Four neutrons in the 0g9/2 shell with a Gaussian force: bounds on the lowest I = 0 level

Four neutrons occupy one j = 9/2 orbit, a finite basis of 10 states, as in the simplest model of ⁷²Ni on a ⁶⁸Ni core. In MeV,
H = −2 n₀ − 0.97 n₂ − 0.49 n₄ − 0.3 n₆ − 0.23 n₈,
where n_J counts the pairs of angular momentum J = 0, 2, …, 8. The pair energies come, scaled and rounded, from an attraction ∝ exp(−r²/μ²) that acts only in even partial waves, with μ = 1 in units of the oscillator length. Bound E, the lowest of the two levels with total spin I = 0.

After allowing for any numerical error, bounds are rounded outwards (lower ones down, upper ones up), and the certificate's collected terms down. Gaps and percentages come from the printed numbers.

⟨H⟩ depends only on the mean n_J ≥ 0, so minimizing it under any conditions that every state obeys bounds E from below. There are 4·3/2 = 6 pairs, so E ≥ 6·(−2) = −12. Written as a sum over pairs, I² fixes X = 6 n₂ + 20 n₄ + 42 n₆ + 72 n₈ at I(I + 1) + 4·2·j(j + 1) = 198. These sum rules give −7.1325, at n₀ = 13/4 and n₈ = 11/4.

The square of the rank-k multipole operator (k = 2, …, 9) can't be negative. Recoupled into pairs, it is G_k = 4 + 2 Σ R_k(J) n_J ≥ 0, with R_k(J) = −10{9/2 9/2 J; 9/2 9/2 k} (a 6j symbol). With v particles unpaired (the seniority), the quasi-spin Casimir gives n₀ = (4 − v)(8 − v)/20. The levels divide into 1 with v = 0 and 1 with v = 4, so n₀ ≤ 8/5.

Of these 9 inequalities the minimum violates five. Each step imposes the violated one that raises the bound most. Only the closest runners-up are named, and bounds come from the unrounded minima.
1. G₉ = 4 − (4862 n₀ + 2652 n₂ + 612 n₄ + 51 n₆ + n₈)/2431 is −2.50 there. Imposing G₉ ≥ 0 gives E ≥ −5.0780, at n₀ ≈ 1.968, n₆ ≈ 3.078 and n₈ ≈ 0.9545. In its place, G₃ (which was −5.2) would give −5.1826, n₀ ≤ 8/5 would give −5.5440 and G₅ (which was −3.8) would give −5.7603.
2. G₅ = 4 − (858 n₀ − 247 n₂ − 17 n₄ + 104 n₆ + 204 n₈)/429 is −1.14 there. Imposing G₅ ≥ 0 gives E ≥ −4.9251, at n₀ = 8/5, n₂ = 9/31, n₄ ≈ 1.916 and n₈ = 68/31. In its place, G₇ (which was −1.7) would give −4.9251 and n₀ ≤ 8/5 would give −4.9251.
Now all 9 hold. For a certificate, subtract the conditions with rounded multipliers, collect terms, and give all 6 pairs the lowest coefficient:
H ≥ H − 0.6202 G₉ − 0.1723 G₅ − 0.00371 (X − 198)
≥ −2.43542 − 0.41500 n₀ − 0.41489 n₂ − 0.41490 n₄ − 0.40104 n₆ − 0.41494 n₈
≥ −2.43542 − 6·0.41500 ≥ −4.9255. The unrounded certificate, which isn't printed, proves the stronger −4.9251.
Leaving out one group at a time, the linear program falls to −5.5440 without the odd-rank G_k, and can spare seniority or the even-rank G_k.

Trial states in this sector bound E from above. The one of seniority 0, with n_J ≈ 1.60, 0.50, 0.90, 1.30, 1.70, gives E ≤ −4.9069. One of greatest G₂, with n_J ≈ 1.50, 0.33, 1.73, 0.47, 1.97, gives E ≤ −4.7669. The best I = 0 vector in 18 determinants (6 ms), with n_J ≈ 1.60, 0.49, 0.93, 1.26, 1.72, gives E ≤ −4.9072. The best vector's excess of 0.0183 MeV over −4.9255 comes from the certificate's terms (multiplier times value in the unrounded state), led by 0.01396·1.26 for n₆ (96%).

For O of the form a†a†a† (T1) or a†a†a (T2), the three-body terms of O†O + OO† ≥ 0 cancel, which leaves 22 matrix conditions on the n_J, of size ≤ 5. Step 2 violates eleven, above all T2 at rank 3/2. That one implies −70 n₀ + 3 n₂ + 122 n₄ + 205 n₆ − 99 n₈ ≥ 0, where step 2 has −95, and this cut alone gives −4.9162. With all 22, a minimum (uncertified) has n_J ≈ 1.60, 0.49, 0.94, 1.25, 1.72.
conditions | E ≥ | gap | time
sum rules | −7.1325 | 94% | <1 ms
linear program | −4.9251 | 0.76% | <1 ms
+ T1 | −4.9214 | 0.60% | 10 ms
+ T2 | −4.9074 | 0.0085% | 30 ms
Gaps to the upper bound are shares of the 2.3645 MeV of binding below −2.5427, the mean energy of all states. So −4.9074 ≤ E ≤ −4.9072 MeV, with the lower bound from the T2 row, whose own certificate isn't printed.

Adding ⟨H⟩ ≤ −4.9 and extremizing each n_J encloses its mean in the true lowest state.
J | linear program | + T1, T2
0 | 1.56 to 1.60 | 1.59 to 1.60
2 | 0.27 to 0.59 | 0.45 to 0.53
4 | 0.50 to 1.96 | 0.76 to 1.12
6 | 0.00 to 1.81 | 1.04 to 1.48
8 | 1.50 to 2.20 | 1.63 to 1.80
An average state has n₀ = 2/15, so the lowest one has at least 11.9 times as many J = 0 pairs.